Cutting an acyclic C₁₄H₁₆ non-Kekulé diradical into fragments: lower bounds in the Hubbard model

The molecule is C₁₄H₁₆, with the SMILES [CH2]C(=C)C(=CC=CC(=C)C=C)C([CH2])=C. Its 14 carbons, numbered in that order, have one π orbital each, and the 13 bonds are 1–2–3, 4–5–6–7–8–9, 10–11, 12–13, 2–4, 4–12, 8–10 and 12–14. The Hamiltonian is H = −t Σ hᵢⱼ + U Σ nᵢ↑nᵢ↓, where hᵢⱼ = Σσ (c†ᵢσ cⱼσ + h.c.) hops along a bond. Here t = 1 and U = 2, so energies are in units of t.

We bound E₀, the lowest energy of this finite lattice model with 14 π electrons, using interacting pieces of at most six atoms.

Bounds are rounded outwards (lower ones down, upper ones up), unless marked “about”. Gaps and percentages come from the printed numbers.

From above, the best determinant found, with Sᶻ = 1, gives −9.760 and a matrix-product state of bond dimension 200 gives E₀ ≤ −10.563, with a hopping energy of −14.8. For a lower bound, put xᵢ = nᵢ − 1 and qᵢ = xᵢ²/2. Since Σxᵢ = 0, the on-site terms equal 2Σqᵢ. If H is cut into pieces, E₀ is at least the sum of their lowest eigenvalues, each taken over all electron numbers N and spins S (Anderson's bound).

Start with the bonds. Each term is shared equally among those of the 13 pieces that contain it. Like pieces share a row.

piece | how many | N, S | energy ≥
−h₁₂ + 2q₁ + (2/3)q₂ | 5 | 2, 0 | −1.4416
−h₂₄ + (2/3)(q₂ + q₄) | 2 | 2, 0 | −1.6943
−h₄₅ + (2/3)q₄ + q₅ | 3 | 2, 0 | −1.6263
−h₅₆ + q₅ + q₆ | 2 | 2, 0 | −1.5616
−h₁₀,₁₁ + q₁₀ + 2q₁₁ | 1 | 2, 0 | −1.3861

So E₀ ≥ −5×1.4416 − 2×1.6943 − 3×1.6263 − 2×1.5616 − 1.3861 = −19.9848. The pieces' ground states disagree: ⟨q₂⟩ is 0.171 in {1, 2} but 0.209 in {2, 4} (the symmetry-averaged trial state has 0.186). Moving a little of a term to the piece where it contributes the higher energy raises the sum.

The next table tunes the shares, then adds a free-electron piece that spans the whole graph (its minimum is −Σ|one-electron levels|), and then lets overlapping pieces trade terms Sᵢ·Sⱼ, xᵢxⱼ and longer hops that cancel in the sum. A piece that lies inside a larger one is dropped.

pieces | how many | atoms in each | equal | tuned | free piece | trades | gap/hopping energy | seconds
bonds | 13 | 2 | −19.985 | −19.926 | −13.959 | −13.959 | 23% | 1.4
stars (an atom and its neighbours) | 8 | 3–4 | −12.243 | −11.339 | −11.332 | −11.317 | 5.1% | 2.1
connected triples | 16 | 3 | −13.960 | −13.065 | −12.301 | −12.260 | 11% | 2.8
connected sets of four | 20 | 4 | −14.226 | −11.277 | −11.267 | −11.058 | 3.3% | 7.3
bonds with all their neighbours | 7 | 4–6 | −12.463 | −11.125 | −11.118 | −10.879 | 2.1% | 9.2

For the bonds with all their neighbours, the three steps remove 70%, 0.4% and 13% of the equal shares' gap. Without the free piece, the tuned bonds do worse than simply dropping U, which gives about −15.90.

Here is a whole certificate on the bonds with all their neighbours, with the shares from the column “tuned” rounded. Two pieces are left with no terms. Copies are images under the symmetries of H. A piece's slack is its mean in the symmetry-averaged trial state less its bound.

piece | copies | N, S | energy ≥ | slack
−(h₁₂ + h₂₃) − 0.8h₂₄ − 0.3h₄₅ − 0.2h₄,₁₂ + 2(q₁ + q₂ + q₃) + q₄ | 2 | tie, 5 to 7 electrons | −2.662 | 0.088
−0.4h₄₅ − h₅₆ − 0.7h₆₇ + 2(q₅ + q₆) + 0.7q₇ | 1 | 4, 0 | −1.976 | 0.249
−0.3(h₆₇ + h₈,₁₀) − 0.8h₇₈ − 0.7h₈₉ + 1.4q₇ + 1.2q₈ + 1.3q₉ − 0.1q₁₀ | 1 | 4, 0 or 6, 0 | −1.882 | 0.139
−0.2h₇₈ − 0.3h₈₉ − 0.7h₈,₁₀ − h₁₀,₁₁ − 0.1q₇ + 0.8q₈ + 0.7q₉ + 2.1q₁₀ + 2q₁₁ | 1 | 4, 0 or 6, 0 | −1.974 | 0.029

So E₀ ≥ −2×2.662 − 1.976 − 1.882 − 1.974 = −11.156. The slacks of all copies add up to 0.593, which is this certificate's gap, and 42% of that lies in the piece on {4, 5, 6, 7}. The best entry in the table of all the cuts gives −10.879 ≤ E₀ ≤ −10.563.